3-state Potts model on the stuffed honeycomb lattice, with J₁, J₁′ and J₂

The infinite stuffed honeycomb lattice consists of the integer points (x, y), of type A where x − y is divisible by 3 and B elsewhere, with metric R² = x² + xy + y². Each site has one of 3 colours s, and H = Σ J δ(sᵢ, sⱼ), counting each pair once, with couplings labelled by symmetry class.

class | R² | example | pairs per site
1 | 1 | (0,0) to (1,0), A–B | 2
1′ | 1 | (1,0) to (0,1), B–B | 1
2 | 3 | (2,0) to (0,1), B–B | 2

Bound the ground-state energy per site, E₀, for (J₁, J₁′, J₂) = (3, 2, 3), (−4, 3, 2), (3, −2, 1) and (3, 3, 1).

With spatial averages P = ⟨δ(sᵢ, sⱼ)⟩, the energy per site is E = 2J₁P₁ + J₁′P₁′ + 2J₂P₂. An inequality that holds in every state of a small cluster can be averaged over all the cluster's symmetry images. That makes it a linear constraint on these moments in any configuration, periodic or not. Below, a, b, c, … are the values on a cluster's sites, in order, and brackets give the classes of their pairs. Each step adds a constraint that the last optimum violates, and minimizes E again. The steps were picked from a wider search, with the final certificate known.

For (3, 2, 3), E = 6P₁ + 2P₁′ + 6P₂. Term by term, E ≥ 0 at the moments (P₁, P₁′, P₂) = (0, 0, 0).
On the centred triangle a (1,−1), b (−1,0), c (0,0), d (0,1) [ac, bc, cd in class 1; ab, ad, bd in 2], unit weights give ⟨Σ N²⟩ = 4 + 6P₁ + 6P₂ ≥ 4+1+1, or L₁ = −1 + 3P₁ + 3P₂ ≥ 0. Here N is the total weight of the sites of one colour, and 3 integers with a given sum have the least Σ N² when as equal as possible. It was −1 at the last optimum; now linear programming gives E ≥ 2 at (0, 0, 1/3).
On the rhombus a (0,0), b (1,0), c (−1,1), d (0,1) [ab, ac, ad in 1; bd, cd in 1′; bc in 2], unit weights give ⟨Σ N²⟩ = 4 + 6P₁ + 4P₁′ + 2P₂ ≥ 4+1+1, or L₂ = −1 + 3P₁ + 2P₁′ + P₂ ≥ 0. It was −2/3, but (1/3, 0, 0) still reaches 2.
On the centred triangle a (1,−1), b (1,0), c (2,0), d (0,1) [ab, bc, bd in 1′; ac, ad, cd in 2], unit weights give ⟨Σ N²⟩ = 4 + 6P₁′ + 6P₂ ≥ 4+1+1, or L₃ = −1 + 3P₁′ + 3P₂ ≥ 0. It was −1; now E ≥ 7/3 at (1/6, 1/6, 1/6).
The certificate is E − 7/3 = (3/2)L₁ + (1/2)L₂ + (1/3)L₃, in which no term is negative. From above, a search of periodic cells suggests colour 1 at (0,0), (2,0), (0,2); colour 2 at (1,1), (3,1), (1,2), (1,3); otherwise colour 3, with periods (2,2), (−2,4) (12-site 2×2 cell). Per cell 4 of 24, 2 of 12 and 4 of 24 pairs are alike, which matches the optimum, so E₀ = 7/3.
Relative to the ordering energy (a uniformly random configuration’s energy minus this one’s), 14/3 − 7/3 = 7/3, the gap went 100%, 14%, 14%, 0, and dropping one constraint reopens it to 57% (L₁), 14% (L₂) or 14% (L₃). For general couplings the multipliers are (2J₁ − 3J₁′ + 6J₂)/12 on L₁, (2J₁ + J₁′ − 2J₂)/4 on L₂ and (J₁′ + 2J₂ − 2J₁)/6 on L₃. Varying J₂ alone, the proof holds for 2 ≤ J₂ ≤ 4. Below 2 the structure is beaten by colour 1 where x − y ≡ 1, 5 mod 6; colour 2 for 2, 4; otherwise colour 3 (6-site cell), with moments (0, 1/3, 1/3).

For (−4, 3, 2), E = −8P₁ + 3P₁′ + 4P₂. With L₁ to L₃, E ≥ −7 at (1, 1/3, 0).
On (−1,0), (0,0), (0,1) [ab, bc in 1; ac in 2], weights 1, −1, 1 give ⟨Σ N²⟩ = 3 − 4P₁ + 2P₂ ≥ 1, or L₄ = 1 − 2P₁ + P₂ ≥ 0. It was −1; now E ≥ −4 at (1, 0, 1).
On the sites of L₂, weights −1, 1, 1, 1 give ⟨Σ N²⟩ = 4 − 6P₁ + 4P₁′ + 2P₂ ≥ 1+1, or L₅ = 1 − 3P₁ + 2P₁′ + P₂ ≥ 0. It was −1; now E ≥ −16/5 at (8/15, 4/15, 1/15).
On the sites of L₁, weights 1, 1, −1, 1 give ⟨Σ N²⟩ = 4 − 6P₁ + 6P₂ ≥ 1+1, or L₆ = 1 − 3P₁ + 3P₂ ≥ 0. It was −2/5; now E ≥ −3 at (2/3, 1/3, 1/3).
The certificate is E + 3 = L₄ + (3/2)L₅ + (1/2)L₆. Take colour 1 where x − y ≡ 0, 1, 5 mod 6; otherwise colour 2 (6-site cell). Per cell 8 of 12, 2 of 6 and 4 of 12 pairs are alike, which matches the optimum, so E₀ = −3.
Relative to the ordering energy, −1/3 + 3 = 8/3, the gap went 150%, 38%, 7.5%, 0, and dropping one constraint reopens it to 13% (L₄), 38% (L₅) or 7.5% (L₆). For general couplings the multipliers are −2J₁ − J₁′ − 2J₂ on L₄, J₁′/2 on L₅ and (4J₁ + J₁′ + 8J₂)/6 on L₆. Varying J₂ alone, the proof holds for 13/8 ≤ J₂ ≤ 5/2.

For (3, −2, 1), E = 6P₁ − 2P₁′ + 2P₂. With L₁ to L₆, E ≥ −4/3 at (0, 1, 1/3).
On (1,0), (2,0), (0,1) [ab, ac in 1′; bc in 2], weights −1, 1, 1 give ⟨Σ N²⟩ = 3 − 4P₁′ + 2P₂ ≥ 1, or L₇ = 1 − 2P₁′ + P₂ ≥ 0. It was −2/3; now E ≥ −2/3 at (0, 2/3, 1/3).
The certificate is E + 2/3 = (1/3)L₁ + L₇ + 5P₁. Take colour 1 where x − y ≡ 1, 2 mod 6; colour 2 for 4, 5; otherwise colour 3 (6-site cell). Per cell 0 of 12, 4 of 6 and 4 of 12 pairs are alike, which matches the optimum, so E₀ = −2/3.
Relative to the ordering energy, 2 + 2/3 = 8/3, the gap went 25%, 0, and dropping one constraint reopens it to 13% (L₁) or 25% (L₇). As P₂ = 1/3 + (1/3)L₁ − P₁, any configuration within ε of E₀ has 1/3 − (1/5)ε ≤ P₂ ≤ 1/3 + ε.

For (3, 3, 1), E = 6P₁ + 3P₁′ + 2P₂. With L₁ to L₇, E ≥ 5/3 at (0, 1/3, 1/3).
The certificate is E − 5/3 = (1/6)L₁ + (3/2)L₂ + P₁. Take colour 1 where x − y ≡ 1, 5 mod 6; colour 2 for 2, 4; otherwise colour 3 (6-site cell). Per cell 0 of 12, 2 of 6 and 4 of 12 pairs are alike, which matches the optimum, so E₀ = 5/3.
Relative to the ordering energy, 11/3 − 5/3 = 2, dropping one constraint reopens the gap to 8.3% (L₁) or 50% (L₂). The simpler choice of colour 1 where x − y ≡ 0 mod 3; colour 2 for 2; otherwise colour 3 (3-site cell) has moments (0, 0, 1), so the certificate's nonzero term is L₁ = 2, and it lies (1/6)·2 = 1/3 above the lower bound.

The searches whose results were kept took 0.2 s.